Bounding an observable with 2-RDM conditions: 9 electrons in 6 orbitals of the radical [O]OS

The radical HO₂S (SMILES [O]OS, with its heavy atoms numbered from the left). It lies in the xy plane. Bond lengths in Å: O1–O2 1.29. We keep 9 electrons in 6 atom-centred combinations of ROHF/6-31G orbitals of the doublet, and freeze the other 24. They are 1 = sp(O1→O2), 2 = sp(O2→O1), 3 = s(O1), 4 = pz(O1), 5 = pz(O2), 6 = p(O1).

H = Σ h_pq E_pq + ½ Σ (pq|rs)(E_pq E_rs − δ_qr E_ps), where E_pq = a_p†a_q + b_p†b_q, and a and b annihilate up and down electrons. Our bounds are for this finite model, defined by these rounded integrals, with h_pq = h_qp, (pq|rs) = (qp|rs) = (rs|pq) and all others zero. Repulsion integrals under 2 were replaced by their mean field. All energies are in millihartree.
h11 = −5886, h22 = −4943, h33 = −5791, h44 = −5436, h55 = −4287, h66 = −5375, h12 = −493, h13 = −444, h16 = −48, h23 = −177, h26 = −34, h36 = −2, h45 = −78
(11|11) = 981, (11|22) = 540, (11|33) = 761, (11|44) = 791, (11|55) = 423, (11|66) = 779, (22|22) = 998, (22|33) = 391, (22|44) = 428, (22|55) = 783, (22|66) = 427, (33|33) = 845, (33|44) = 775, (33|55) = 330, (33|66) = 762, (44|44) = 827, (44|55) = 361, (44|66) = 732, (55|55) = 807, (55|66) = 356, (66|66) = 801
(12|12) = 13, (13|13) = 101, (14|14) = 62, (15|15) = 2, (16|16) = 61, (23|23) = 9, (24|24) = 2, (25|25) = 65, (26|26) = 3, (34|34) = 148, (36|36) = 144, (45|45) = 2, (46|46) = 41
(11|12) = 10, (11|13) = 89, (11|16) = 11, (11|23) = 13, (11|26) = 4, (11|45) = −4, (22|12) = 12, (22|13) = 76, (22|16) = 5, (22|23) = −56, (22|26) = 5, (22|36) = 2, (33|12) = −17, (33|13) = −49, (33|16) = 6, (33|23) = 33, (33|26) = 3, (33|36) = −5, (33|45) = −13, (44|12) = −5, (44|13) = 33, (44|16) = 8, (44|23) = 20, (44|26) = 3, (44|45) = −9, (55|13) = 54, (55|16) = 2, (55|23) = −44, (55|26) = 3, (55|36) = 2, (55|45) = −4, (66|12) = −4, (66|13) = 33, (66|16) = 10, (66|23) = 20, (66|26) = 4, (66|36) = 2, (66|45) = −8
(12|13) = 16, (12|45) = 4, (13|23) = −15, (13|45) = 5, (14|15) = 4, (14|24) = 2, (14|25) = 13, (14|34) = 44, (15|24) = 2, (15|25) = 2, (15|34) = 6, (16|26) = 3, (16|36) = 44, (24|25) = 5, (24|34) = 8, (25|34) = 12, (25|35) = −6, (26|36) = 9, (34|35) = −6

We want two-sided bounds on A = d2, the probability that sp(O2→O1) is doubly occupied, in the lowest doublet. Which conditions matter for it? The variational 2-RDM (two-electron reduced density matrix) lower bound, or bootstrap, is a semidefinite program. Its unknowns are the one- and two-body moments (expectation values), and it minimizes ⟨H⟩ under conditions that the true state meets. The moments that it finds, the minimizer, need not be those of any state. They can be taken real, and averaged over spin rotations and the changes of orbitals' signs that leave H unchanged. For an open shell, averaging over rotations makes the program smaller but the bound weaker. We start with the sum rules ⟨N⟩ = 9, ⟨E_pq N⟩ = 9⟨E_pq⟩ and ⟨S²⟩ = ¾, and with ⟨O†O⟩ ≥ 0 for every O that removes two electrons (the P condition), adds two (Q) or moves one (G). To bound A, we minimize ⟨A⟩ or ⟨−A⟩ instead, with the ceiling ⟨H⟩ ≤ −27957.80, which is just above the energy of the trial state. At each step we try further conditions, going on to larger ones, up to a limit, if none gains much. We shortlist them by their results, and from that list keep the cheapest that narrows the range at least two thirds as much as the best. Tables also give the gain in the energy bound.

For orbital 1, say, α1 = a1†a1, β1 = b1†b1, α1′ = 1 − α1, n1 = E11, m1 = 2 − n1, q1 = n1 − 1, S1 is its spin, and s1 and d1 project on single and double occupation. A configuration lists the number of electrons in each orbital. We compare with a trial state, here the lowest doublet eigenvector, at −27957.808. Its main configurations, with their weights rounded down, are 112122 47.2%, 022122 16.0%, 202122 14.1%, 112212 10.9%, 022212 9.4%, 202212 1.4%. Numbers are computed in floating point unless they are called proved. Proved bounds are rounded outwards. Unproved energies and gains can be off by 1 in their last digit, as we round them so that they add up. Working uses the printed numbers, an expectation value given without working uses the unrounded moments, and a 0 may be a small number rounded.

The trial state has ⟨A⟩ = 0.2595. Adding λA to H, made Hermitian, would change its energy by λ⟨A⟩ − ½χλ² to second order, with χ = 0.358 per hartree. So actual states with a small extra energy g can shift ⟨A⟩ by about √(2χg). P, Q and G bound the energy by −27960.600, which is g = 2.800 below the ceiling, and that suggests a range of ±0.0448. Diagonalizing H + λA for all λ shows that actual doublet states within that g shift it by −0.0432 and +0.0464 at most.

Step 1. The range is 0.2146 to 0.3041, a width of 0.0895. We always look at the end that is further from the trial state's value. Here that is the lower end, the minimizer of ⟨A⟩. We show a few of the moments, rounded, in units of 10⁻⁴. We mostly pick ones that differ a lot from the trial state's, or that A or a test below depends on.
moment | meaning | trial state | minimizer
d2 | sp(O2→O1) doubly occupied | 2595 | 2146
q1 | excess electrons in sp(O1→O2) | −953 | −355
q2 | excess electrons in sp(O2→O1) | 1036 | 431
S1·S2 | spin correlation of sp(O1→O2) and sp(O2→O1) | −4359 | −4584
S1·S4 | spin correlation of sp(O1→O2) and pz(O1) | 147 | 381
E23 | an electron from s(O1) to sp(O2→O1) | −47 | 57
E25² | a pair from pz(O2) to sp(O2→O1) | −117 | −176
Against the trial state, the minimizer changes the terms of H that move no electrons by −11.59. Among the others, it saves most on moving an electron from s(O1) to sp(O2→O1) (−4.47).

In the first two steps we search separately for broken equations ⟨[H, E_pq]⟩ = 0, and may reserve a numbered test for one of them, even if other kinds of test promise more. To find the other numbered tests, we scan thousands of simple inequalities at the minimizer, and pick a few that it breaks, favouring short ones with a large estimated gain.

(1) An eigenstate's energy doesn't change to first order when sp(O1→O2) is rotated into sp(O2→O1), so ⟨[H, E21]⟩ = 0. We write out the commutator's largest terms, with the moments as plain numbers, and add the others last.
⟨[H, E21]⟩ = ⟨−472 E21 + 432 E21n2 + 415 E21m1 − 363 E21q4 − 360 E21m5 − 60 E41E24 + 520 q2 + …⟩ = −472(0.9521) + 432(0.499) + 415(0.5006) − 363(0.1741) − 360(0.1722) − 60(−0.5695) + 520(0.0431) + 26.97 ≈ −67.71, which is impossible.

Erdahl's T2 condition is ⟨O†O + OO†⟩ ≥ 0 for any sum O of products of a creator followed by two annihilators. The three-body terms cancel.
(2) This tests the spins and occupations of sp(O1→O2), sp(O2→O1) and pz(O1) with the T2 operators u = a4†a1a2, v = b4†b1a2 and w = a5†a1a3, writing (u,v) for ⟨u†v + vu†⟩.
(u,u) = ⟨α1α2α4′ + α1′α2′α4⟩ = ⟨α4 + α1α2 − α1α4 − α2α4⟩ = 5945 + 38 − 2874 − 3099 = 10
(v,v) = ⟨β1α2β4′ + β1′α2′β4⟩ = ⟨β4 + β1α2 − β1β4 − α2β4⟩ = 5945 + 3094 − 2874 − 3357 = 2808
(w,w) = ⟨α1α3α5′ + α1′α3′α5⟩ = ⟨α3′ − α1α3′ + α1α5′ − α3′α5′⟩ = 30 − 30 + 350 − 6 = 344
(u,v) = ⟨a1†b4†b1a4⟩ = −254
(u,w) = ⟨−a2†a5†a4a3⟩ = −32
(v,w) = 0
For O = 13u + v + w, (O,O) = 169(10) + 2808 + 344 + 26(−254) + 26(−32) + 2(0) = −2594, which is impossible. The trial state gives 2633.

T1 is like T2, but for products of three annihilators. Braces limit O to some orbitals. Three sets in braces give the orbitals for each of O's three factors. Doublet or quartet limits O to that spin. We can ask that a few orbitals have a positive reduced density matrix, with only the electron numbers and spins that the other orbitals can complete. Its higher moments are new unknowns, shared with any other condition on those orbitals. A triangle inequality says that the probabilities of an occupation pattern on three spin orbitals and of its opposite have a nonnegative sum. The Brillouin conditions are ⟨[H, E_pq]⟩ = 0, which holds in any eigenstate. The stability condition is ⟨[O†, [H, O]]⟩ ≥ 0 for every combination O of the E_pq, which keeps N and S and so can't lower the energy.
A condition's cost is its number of Lagrange multipliers: one for an equation or inequality, and r(r + 1)/2 for each spin block with r rows, which makes 2034 for P, Q and G.
To search for good orbitals for a type of condition, we estimate the gains of many choices for the end that we look at, solve with up to three of the most promising, and list the best for that end. Other candidates may just take the orbitals of a numbered test. In all we solve with 13 conditions, and list 8.
condition | cost | energy gain | least ⟨A⟩ | greatest ⟨A⟩ | width
(1) alone | 1 | 0.000 | 0.2279 | 0.2902 | 0.0623
(2) with any coefficients | 6 | 0.063 | 0.2167 | 0.3041 | 0.0874
Brillouin conditions | 15 | 0.000 | 0.2337 | 0.2834 | 0.0497
density matrix of {1,2,4} | 70 | 0.701 | 0.2218 | 0.2991 | 0.0773
quartet T2 on {2,3,4,6}†{1,4}{2,4} | 78 | 0.119 | 0.2162 | 0.3037 | 0.0875
T1 on {1,2,3,4} | 220 | 0.024 | 0.2159 | 0.3041 | 0.0882
all triangle inequalities | 440 | 0.000 | 0.2146 | 0.3041 | 0.0895
stability condition | 666 | 0.000 | 0.2146 | 0.3041 | 0.0895
The Brillouin conditions close 0% of the energy gap, but 44% of the range. We keep (1) alone.

Step 2. We look at the lower end, the minimizer of ⟨A⟩.
moment | meaning | trial state | minimizer
d2 | sp(O2→O1) doubly occupied | 2595 | 2279
S1·S4 | spin correlation of sp(O1→O2) and pz(O1) | 147 | 415
S2·S4 | spin correlation of sp(O2→O1) and pz(O1) | −156 | −421
E23 | an electron from s(O1) to sp(O2→O1) | −47 | 108
E45n4 | an electron from pz(O2) to pz(O1), times electrons in pz(O1) | 3967 | 3589

(3) An eigenstate's energy doesn't change to first order when pz(O2) is rotated into pz(O1), so ⟨[H, E45]⟩ = 0.
⟨[H, E45]⟩ = ⟨462 E45n4 − 126.5 − 125 E45 + 368 E45q1 − 355 E45q2 + 133 m5 + 126.5 q4 + …⟩ = 462(0.3589) − 126.5 − 125(0.3587) + 368(−0.065) − 355(0.0654) + 133(0.1719) + 126.5(0.1733) + (−7.18) ≈ −15.06, which is impossible.

T2′ extends T2 by letting each of its two squares add its own single annihilators, on any of the same orbitals, to O.
We solve with 10 conditions, and list 6.
condition | cost | energy gain | least ⟨A⟩ | greatest ⟨A⟩ | width
(3) alone | 1 | 0.000 | 0.2314 | 0.2855 | 0.0541
Brillouin conditions | 15 | 0.000 | 0.2337 | 0.2834 | 0.0497
T2′ on {1,2} | 81 | 0.000 | 0.2279 | 0.2902 | 0.0623
T1 on {1,2}{4,5}{1,2,3} | 157 | 0.246 | 0.2309 | 0.2900 | 0.0591
density matrix of {1,2,3,4} | 297 | 1.553 | 0.2396 | 0.2811 | 0.0415
T2′ on {4,5}†{1,2}{2,3} | 321 | 0.569 | 0.2331 | 0.2881 | 0.0550
We keep the density matrix of {1,2,3,4}.

Step 3. We look at the upper end, the minimizer of ⟨−A⟩. The unit is now 10⁻⁵.
moment | meaning | trial state | minimizer
d2 | sp(O2→O1) doubly occupied | 25954 | 28115
q4 | excess electrons in pz(O1) | 22215 | 26940
s4 | pz(O1) singly occupied | 77771 | 73017
S2·S5 | spin correlation of sp(O2→O1) and pz(O2) | 273 | 566
E13 | an electron from s(O1) to sp(O1→O2) | 2207 | 3545

(4) While pz(O2) holds one electron, the other orbitals have spin 0 or 1, to make ½ in all. Then S5·S = ½(S² + S5² − (S − S5)²) is ¾ or −¼. So S5·S ≤ ¾ s5.
⟨S5·S⟩ = ⟨¾ s5 + S1·S5 + S2·S5 + S3·S5 + S4·S5 + S5·S6⟩ = ¾(26727) + (−462) + 566 + (−75) + (−29) + 37 ≈ 20082
⟨¾ s5 − S5·S⟩ = ¾(26727) − 20082 ≈ −37, which is impossible. The trial state gives 23.1.

We solve with 10 conditions, and list 7.
condition | cost | energy gain | least ⟨A⟩ | greatest ⟨A⟩ | width
(4) alone | 1 | 0.011 | 0.2397 | 0.2810 | 0.0413
(4) for every choice of orbitals | 6 | 0.014 | 0.2397 | 0.2809 | 0.0412
Brillouin conditions | 15 | 0.015 | 0.2437 | 0.2763 | 0.0326
density matrix of {1,2,4,5} | 297 | 0.570 | 0.2449 | 0.2753 | 0.0304
stability condition | 666 | 0.000 | 0.2396 | 0.2811 | 0.0415
quartet T2 on {1,2,4,5}†{1,3,4,5}{2,3,4,5} | 820 | 0.124 | 0.2404 | 0.2796 | 0.0392
T2 on {1,2,3}†{4,5}{1,2,3} | 837 | 0.220 | 0.2412 | 0.2786 | 0.0374
We keep the Brillouin conditions.

Step 4. We look at the upper end, the minimizer of ⟨−A⟩.
moment | meaning | trial state | minimizer
d2 | sp(O2→O1) doubly occupied | 25954 | 27634
q4 | excess electrons in pz(O1) | 22215 | 24392
s4 | pz(O1) singly occupied | 77771 | 75564
S5·S6 | spin correlation of pz(O2) and p(O1) | −1 | 44
E13 | an electron from s(O1) to sp(O1→O2) | 2207 | 2446

(5) While p(O1) holds one electron, the other orbitals have spin 0 or 1, to make ½ in all. Then S6·S = ½(S² + S6² − (S − S6)²) is ¾ or −¼. So S6·S ≤ ¾ s6.
⟨S6·S⟩ = ⟨¾ s6 + S1·S6 + S2·S6 + S3·S6 + S4·S6 + S5·S6⟩ = ¾(153) + (−4) + (−18) + 5 + 6 + 44 ≈ 148
⟨¾ s6 − S6·S⟩ = ¾(153) − 148 ≈ −33, which is impossible. The trial state gives 20.1.

We solve with 17 conditions, and list 9.
condition | cost | energy gain | least ⟨A⟩ | greatest ⟨A⟩ | width
(5) alone | 1 | 0.021 | 0.2437 | 0.2761 | 0.0324
(5) for every choice of orbitals | 6 | 0.031 | 0.2437 | 0.2761 | 0.0324
density matrix of {1,2,4,5} | 297 | 0.564 | 0.2476 | 0.2716 | 0.0240
quartet T2 on {1,2,3,5}†{1,3,4,5}{2,3,4,5} | 820 | 0.155 | 0.2445 | 0.2747 | 0.0302
T1 on {1,2,3,5,6} | 875 | 0.045 | 0.2442 | 0.2763 | 0.0321
T2′ on {1,2,3}†{4,5}{1,2,3} | 1252 | 0.234 | 0.2451 | 0.2742 | 0.0291
all of T1 | 2695 | 0.225 | 0.2452 | 0.2747 | 0.0295
T2′ on {1,2,3,4,5}†{1,2}{1,2,3,5} | 2810 | 0.484 | 0.2468 | 0.2725 | 0.0257
T2 on {1,2,3,4,5}†{1,2,3}{1,2,5} | 2950 | 0.204 | 0.2450 | 0.2748 | 0.0298
We keep the density matrix of {1,2,4,5}.

Step 5. We look at the upper end, the minimizer of ⟨−A⟩. The unit is now 10⁻⁴.
moment | meaning | trial state | minimizer
d2 | sp(O2→O1) doubly occupied | 2595 | 2716
s4 | pz(O1) singly occupied | 7777 | 7633
S1·S2 | spin correlation of sp(O1→O2) and sp(O2→O1) | −4359 | −4231
E13 | an electron from s(O1) to sp(O1→O2) | 221 | 238
E45 | an electron from pz(O2) to pz(O1) | 3966 | 4009

We solve with 15 conditions, and list 10.
condition | cost | energy gain | least ⟨A⟩ | greatest ⟨A⟩ | width
quartet T1 | 210 | 0.000 | 0.2476 | 0.2716 | 0.0240
density matrices of {1,2,6}, {1,3,5}, {1,3,6} and {2,3,6} | 280 | 0.249 | 0.2502 | 0.2693 | 0.0191
quartet T2 on {1,2,3,6} | 300 | 0.056 | 0.2482 | 0.2712 | 0.0230
quartet T2 on {1,2,3}†{1,3,4,5}{2,3,4,5} | 465 | 0.095 | 0.2484 | 0.2705 | 0.0221
stability condition | 666 | 0.000 | 0.2476 | 0.2716 | 0.0240
T2 on {1,2,6}†{1,2,3,6}{1,2,3,6} | 1347 | 0.100 | 0.2484 | 0.2706 | 0.0222
quartet T2 on {1,2,3,6}†{1,3,4,5,6}{2,3,4,5,6} | 1830 | 0.178 | 0.2492 | 0.2697 | 0.0205
all of T1 | 2695 | 0.197 | 0.2494 | 0.2696 | 0.0202
T2′ on {1,2,3,5} | 2928 | 0.105 | 0.2484 | 0.2705 | 0.0221
T2 on {1,2,3,4,5}†{1,2,3,5}{1,2,4,5} | 7945 | 0.374 | 0.2515 | 0.2675 | 0.0160
We keep T2 on {1,2,3,4,5}†{1,2,3,5}{1,2,4,5}.

For comparison, we add whole conditions to P, Q and G in place of ours.
condition | cost | energy gap | width | width with the Brillouin conditions too
all of T1 | 2695 | 2.290 | 0.0805 | 0.0438
all of T2′ | 30201 | 0.068 | 0.0147 | 0.0081

For the member of the multiplet with Sz = S, which S₊ annihilates, instead of the average over rotations, P, Q and G alone would cost 5772 and leave an energy gap of 0.970.

For the conditions that we kept, the Lagrange multipliers write A and −A as constants plus terms with nonnegative expectation values (sum-of-squares certificates, too long to print). Rounding them and the trial state, checking in exact arithmetic and rounding the result outwards proves 0.2515 ≤ ⟨A⟩ ≤ 0.2676.